Temple's inequality for a Morse-like well

(a) A particle on the line has H = −d²/dx² + V with V = (1/2)e^(−3x) − (1/4)e^(−2x) − 2e^(−x) (ħ²/2m = 1). E₀ is its lowest energy. Enclose E₀ from the mean and variance of H in simple states, with a proved bound on the next level.
(b) As in (a), with V = (1/2)e^(−3x) − (1/2)e^(−2x) − 2e^(−x).
(c) As in (a), with V = (1/2)e^(−3x) − e^(−2x) − 2e^(−x).

Bounds are rounded outwards (lower ones down, upper ones up), ρ is rounded down, and energy variances are rounded up. Gaps and percentages come from the rounded numbers as printed.

(a) Put y = e^(−x) > 0, so that y′ = −y and V = y³/2 − y²/4 − 2y.

Let E₁ be the bottom of the rest of the spectrum. The Morse potential V₀ = y² − 3y has levels eₙ = −(1 − n)² for n < 1, and a continuum from 0. Since
  V − V₀ = y³/2 − 5y²/4 + y = (1/2)y(y − 5/4)² + 7y/32 ≥ 0
min–max gives E₁ ≥ 0.

If E₁ ≥ ρ, then (H − E₀)(H − ρ) ≥ 0, so a state of mean energy η < ρ and variance σ² gives Temple's bounds η − σ²/(ρ − η) ≤ E₀ ≤ η. Take ρ = 0.

For ψ = φ = y^(5/4) e^(−3y/2), (H + 25/16)ψ = (y³/2 − 5y²/2 + 13y/4)φ. Averaging over the normalized φ², ⟨yⁿ⁺¹⟩/⟨yⁿ⟩ = (2n + 5)/6, so ⟨y⟩ = 5/6, ⟨y²⟩ = 35/36, ⟨y³⟩ = 35/24, ⟨y⁴⟩ = 385/144, ⟨y⁵⟩ = 5005/864 and ⟨y⁶⟩ = 25025/1728. Then
  (ψ, (H + 25/16)ψ) = ⟨y³/2 − 5y²/2 + 13y/4⟩ = 35/48 − 175/72 + 65/24 = 145/144
  ‖(H + 25/16)ψ‖² = ⟨y⁶/4 − 5y⁵/2 + 19y⁴/2 − 65y³/4 + 169y²/16⟩ = 25025/6912 − 25025/1728 + 7315/288 − 2275/96 + 5915/576 = 2555/2304
so η = −25/16 + 145/144 = −5/9 and σ² = 2555/2304 − (145/144)² = 985/10368. Thus E₀ ≥ −5/9 − (985/10368)/(5/9) = −93/128 > −0.727.

For ψ = (1 + 2y)φ with φ = √y·e^(−3y/2), (H + 1)ψ = (y⁴ − 9y³/2 + 11y²/2 − 3y/2 + 3/4)φ. Averaging over the normalized φ², ⟨yⁿ⁺¹⟩/⟨yⁿ⟩ = (n + 1)/3, so ⟨y⟩ = 1/3, ⟨y²⟩ = 2/9, ⟨y³⟩ = 2/9, ⟨y⁴⟩ = 8/27, ⟨y⁵⟩ = 40/81, ⟨y⁶⟩ = 80/81, ⟨y⁷⟩ = 560/243 and ⟨y⁸⟩ = 4480/729. Then
  ‖ψ‖² = ⟨4y² + 4y + 1⟩ = 8/9 + 4/3 + 1 = 29/9
  (ψ, (H + 1)ψ) = ⟨2y⁵ − 8y⁴ + 13y³/2 + 5y²/2 + 3/4⟩ = 80/81 − 64/27 + 13/9 + 5/9 + 3/4 = 443/324
  ‖(H + 1)ψ‖² = ⟨y⁸ − 9y⁷ + 125y⁶/4 − 105y⁵/2 + 181y⁴/4 − 93y³/4 + 21y²/2 − 9y/4 + 9/16⟩ = 4480/729 − 560/27 + 2500/81 − 700/27 + 362/27 − 31/6 + 7/3 − 3/4 + 9/16 = 8509/11664
so η = −1 + (443/324)/(29/9) = −601/1044 and σ² = (8509/11664)/(29/9) − (443/1044)² < 0.0464. Thus E₀ ≥ −601/1044 − 0.0464/(601/1044) > −0.657.

So −0.657 ≤ E₀ ≤ −0.575, a gap of 14% of the binding energy. Numerically (uncertified) E₀ ≈ −0.5875. On the same scale the lower bounds −0.727 and −0.657 miss it by 24% and 12%, and the upper bounds −0.555 and −0.575 by 5.5% and 2.1%. By Eckart's inequality the last state has a squared overlap of at least (ρ − η)/(ρ − E₀) ≥ (601/1044)/(0.657) ≥ 0.87 with the true one.

(b) Put y = e^(−x) > 0, so that y′ = −y and V = y³/2 − y²/2 − 2y.

The Morse potential V₀ = 36y²/25 − 102y/25 has levels eₙ = −(6/5 − n)² for n < 6/5, and a continuum from 0. Since
  V − V₀ = y³/2 − 97y²/50 + 52y/25 = (1/2)y(y − 97/50)² + 991y/5000 ≥ 0
min–max gives E₁ ≥ −1/25.

Take ρ = −1/16.

For ψ = φ = y^(3/2) e^(−3y/2), (H + 9/4)ψ = (y³/2 − 11y²/4 + 4y)φ. Averaging over the normalized φ², ⟨yⁿ⁺¹⟩/⟨yⁿ⟩ = (n + 3)/3, so ⟨y⟩ = 1, ⟨y²⟩ = 4/3, ⟨y³⟩ = 20/9, ⟨y⁴⟩ = 40/9, ⟨y⁵⟩ = 280/27 and ⟨y⁶⟩ = 2240/81. Then
  (ψ, (H + 9/4)ψ) = ⟨y³/2 − 11y²/4 + 4y⟩ = 10/9 − 11/3 + 4 = 13/9
  ‖(H + 9/4)ψ‖² = ⟨y⁶/4 − 11y⁵/4 + 185y⁴/16 − 22y³ + 16y²⟩ = 560/81 − 770/27 + 925/18 − 440/9 + 64/3 = 361/162
so η = −9/4 + 13/9 = −29/36 and σ² = 361/162 − (13/9)² = 23/162. Thus E₀ ≥ −29/36 − (23/162)/(−1/16 + 29/36) = −3839/3852 > −0.997.

So −0.997 ≤ E₀ ≤ −0.805, a gap of 23% of the binding energy. Numerically (uncertified) E₀ ≈ −0.8404. On the same scale the lower bound misses it by 19%, and the upper by 4.2%. By Eckart's inequality this state has a squared overlap of at least (ρ − η)/(ρ − E₀) ≥ (107/144)/(−1/16 + 0.997) ≥ 0.79 with the true one.

(c) Put y = e^(−x) > 0, so that y′ = −y and V = y³/2 − y² − 2y.

The Morse potential V₀ = y² − 4y has levels eₙ = −(3/2 − n)² for n < 3/2, and a continuum from 0. Since
  V − V₀ = y³/2 − 2y² + 2y = (1/2)y(y − 2)² ≥ 0
min–max gives E₁ ≥ −1/4.

Take ρ = −1/4.

For ψ = φ = y² e^(−3y/2), (H + 4)ψ = (y³/2 − 13y²/4 + 11y/2)φ. Averaging over the normalized φ², ⟨yⁿ⁺¹⟩/⟨yⁿ⟩ = (n + 4)/3, so ⟨y⟩ = 4/3, ⟨y²⟩ = 20/9, ⟨y³⟩ = 40/9, ⟨y⁴⟩ = 280/27, ⟨y⁵⟩ = 2240/81 and ⟨y⁶⟩ = 2240/27. Then
  (ψ, (H + 4)ψ) = ⟨y³/2 − 13y²/4 + 11y/2⟩ = 20/9 − 65/9 + 22/3 = 7/3
  ‖(H + 4)ψ‖² = ⟨y⁶/4 − 13y⁵/4 + 257y⁴/16 − 143y³/4 + 121y²/4⟩ = 560/27 − 7280/81 + 8995/54 − 1430/9 + 605/9 = 935/162
so η = −4 + 7/3 = −5/3 and σ² = 935/162 − (7/3)² = 53/162. Thus E₀ ≥ −5/3 − (53/162)/(−1/4 + 5/3) = −871/459 > −1.898.

So −1.898 ≤ E₀ ≤ −1.666, a gap of 14% of the binding energy. Numerically (uncertified) E₀ ≈ −1.7043. On the same scale the lower bound misses it by 11%, and the upper by 2.2%. By Eckart's inequality this state has a squared overlap of at least (ρ − η)/(ρ − E₀) ≥ (17/12)/(−1/4 + 1.898) ≥ 0.85 with the true one.